Ground-state bootstrap of a circuit of five Josephson junctions on three islands

Superconducting islands 1, 2 and 3 and the ground, 0, are joined by the junctions 1–0 (two pairs at a time), 1–3 (flux phase π), 2–0, 2–3 and 3–0. A junction of the default area, 1, has capacitance C and Josephson energy 15, in units of e²/2C. A further capacitance C joins each of 1–0, 2–0 and 3–0. H = 4nᵀc⁻¹n + V, where c is the capacitance matrix in units of C, nⱼ = −i ∂/∂φⱼ counts Cooper pairs, with no cut-off, and
  V = −15 cos φ₂ − 15 cos φ₃ − 15 cos 2φ₁ + 15 cos(φ₁ − φ₃) − 15 cos(φ₂ − φ₃).
Bound the ground energy E₀ on both sides.

Bounds, including derived ones, are rounded outwards (lower ones down, upper ones up). Gaps and growth factors come from the printed numbers.

Here c = [3, 0, −1; 0, 3, −1; −1, −1, 4], so the charging energy is (22n₁² + 4n₁n₂ + 12n₁n₃ + 22n₂² + 12n₂n₃ + 18n₃²)/15. The ground state is invariant under (φ₁, φ₂, φ₃) → (−φ₁, −φ₂, −φ₃). For an angle θ, write i[H, θ] = 2κm with [θ, m] = i, and V′ = i[m, V]. The stationarity of m sin tθ is the recursion 2κt⟨m cos tθ m⟩ = ⟨V′ sin tθ⟩ − ½κt³⟨cos tθ⟩. For instance, at t = 1:
  θ = 2φ₁: κ = 88/15, m = (11n₁ + n₂ + 3n₃)/22, V′ = (15 sin φ₂ + 45 sin φ₃ + 330 sin 2φ₁ − 120 sin(φ₁ − φ₃) − 30 sin(φ₂ − φ₃))/22
    ⟨m cos θ m⟩ = (4950 − 1936⟨cos 2φ₁⟩ − 1800⟨cos(φ₁ + φ₃)⟩ − 225⟨cos(2φ₁ + φ₂)⟩ − 675⟨cos(2φ₁ + φ₃)⟩ + 675⟨cos(2φ₁ − φ₃)⟩ + 225⟨cos(2φ₁ − φ₂)⟩ − 4950⟨cos 4φ₁⟩ + 1800⟨cos(3φ₁ − φ₃)⟩ + 450⟨cos(2φ₁ + φ₂ − φ₃)⟩ − 450⟨cos(2φ₁ − φ₂ + φ₃)⟩)/7744
  θ = φ₁ − φ₃: κ = 28/15, m = (4n₁ − n₂ − 3n₃)/7, V′ = (−15 sin φ₂ − 45 sin φ₃ + 120 sin 2φ₁ − 105 sin(φ₁ − φ₃) + 30 sin(φ₂ − φ₃))/7
    ⟨m cos θ m⟩ = (−1575 + 675⟨cos φ₁⟩ + 1800⟨cos(φ₁ + φ₃)⟩ − 196⟨cos(φ₁ − φ₃)⟩ + 450⟨cos(φ₁ − φ₂)⟩ + 225⟨cos(φ₁ + φ₂ − φ₃)⟩ − 675⟨cos(φ₁ − 2φ₃)⟩ − 225⟨cos(φ₁ − φ₂ − φ₃)⟩ − 1800⟨cos(3φ₁ − φ₃)⟩ + 1575⟨cos(2φ₁ − 2φ₃)⟩ − 450⟨cos(φ₁ + φ₂ − 2φ₃)⟩)/784

For a real periodic F, H is the local energy ε = (H exp F)/exp F plus a positive form in the operators ∂ⱼ − ∂ⱼF. Take
  F = 1.9 cos φ₂ + 2 cos φ₃ + 0.9 cos 2φ₁ − 1.3 cos(φ₁ − φ₃) + 1.3 cos(φ₂ − φ₃)
  ∂₁F = −1.8 sin 2φ₁ + 1.3 sin(φ₁ − φ₃)
  ∂₂F = −1.9 sin φ₂ − 1.3 sin(φ₂ − φ₃)
  ∂₃F = −2 sin φ₃ − 1.3 sin(φ₁ − φ₃) + 1.3 sin(φ₂ − φ₃)
  ε = (−15867 + 3120 cos φ₁ − 21440 cos φ₂ − 22852 cos φ₃ − 14580 cos 2φ₁ + 3744 cos(φ₁ + φ₃) + 18860 cos(φ₁ − φ₃) + 1352 cos(φ₁ − φ₂) + 3971 cos 2φ₂ + 2280 cos(φ₂ + φ₃) − 21140 cos(φ₂ − φ₃) + 3600 cos 2φ₃ + 684 cos(2φ₁ + φ₂) + 2160 cos(2φ₁ + φ₃) − 2160 cos(2φ₁ − φ₃) − 684 cos(2φ₁ − φ₂) + 988 cos(φ₁ + φ₂ − φ₃) − 3120 cos(φ₁ − 2φ₃) − 988 cos(φ₁ − φ₂ − φ₃) + 3952 cos(2φ₂ − φ₃) + 3120 cos(φ₂ − 2φ₃) + 3564 cos 4φ₁ − 3744 cos(3φ₁ − φ₃) − 936 cos(2φ₁ + φ₂ − φ₃) + 2366 cos(2φ₁ − 2φ₃) + 936 cos(2φ₁ − φ₂ + φ₃) − 1352 cos(φ₁ + φ₂ − 2φ₃) + 2366 cos(2φ₂ − 2φ₃))/1500
A sum of squares proves ε ≥ −60.4, so E₀ ≥ −60.4.

At level L, an operator O combines products of up to L of V's exponentials, and of up to L − 1 with one nⱼ. Every state has ⟨O†O⟩ ≥ 0, and the ground state is stationary and has ⟨O†[H, O]⟩ ≥ 0 too. The least and greatest ⟨H⟩ that they allow bound E₀, by exactly checked semidefinite duals. The gap is from the lower bound to the best trial energy, relative to the zero-point energy, E₀ − min V ≈ 15.6.

L | operators | lower, from ⟨O†O⟩ alone | lower | upper | gap | seconds
1 | 14 | −60.33 | −60.20 | none | 0.052 | 0.1
2 | 88 | −59.3973 | −59.39501 | −32.6 | 2.2×10⁻⁵ | 38

Trial states give E₀ ≤ −58.3 (a product state) and E₀ ≤ −59.39467 (all |nⱼ| ≤ 13). With constraints left out at level 2:

restriction | lower | distance from the best trial energy grows by
only multiples of one term's angle | −59.3981 | ×10
no product of two exponentials | −59.407 | ×36
no new operator uses φ₁ − φ₃ | −59.4027 | ×24

The constraints bound other means too. The last two columns are uncertified.

mean of | certified at level 2, with ⟨H⟩ ≤ the trial energy | an optimum of ⟨O†O⟩ ≥ 0 at level 1 | product state
cos 2φ₁ | [0.79569, 0.79574] | 0.80 | 0.80
cos(φ₁ − φ₃) | [−0.91474, −0.91469] | −0.91 | −0.89
cos φ₂ | [0.91368, 0.91372] | 0.91 | 0.92
cos(φ₂ − φ₃) | [0.90300, 0.90304] | 0.90 | 0.87

O = −sin φ₂ − 0.9 sin φ₃ − 0.2 sin(φ₁ − φ₃) − 0.2 sin(φ₂ − φ₃) has zero mean, ⟨O[H, O]⟩ ≤ 3.254 and ⟨O²⟩ ≥ 0.406, so E₁ − E₀ ≤ 8.015 (diagonalization gives 7.931). The harmonic approximation min V + ½Σω, with min V ≈ −75 and ω ≈ 8.30, 9.68, 14.34, gives −58.84, which is provably too high.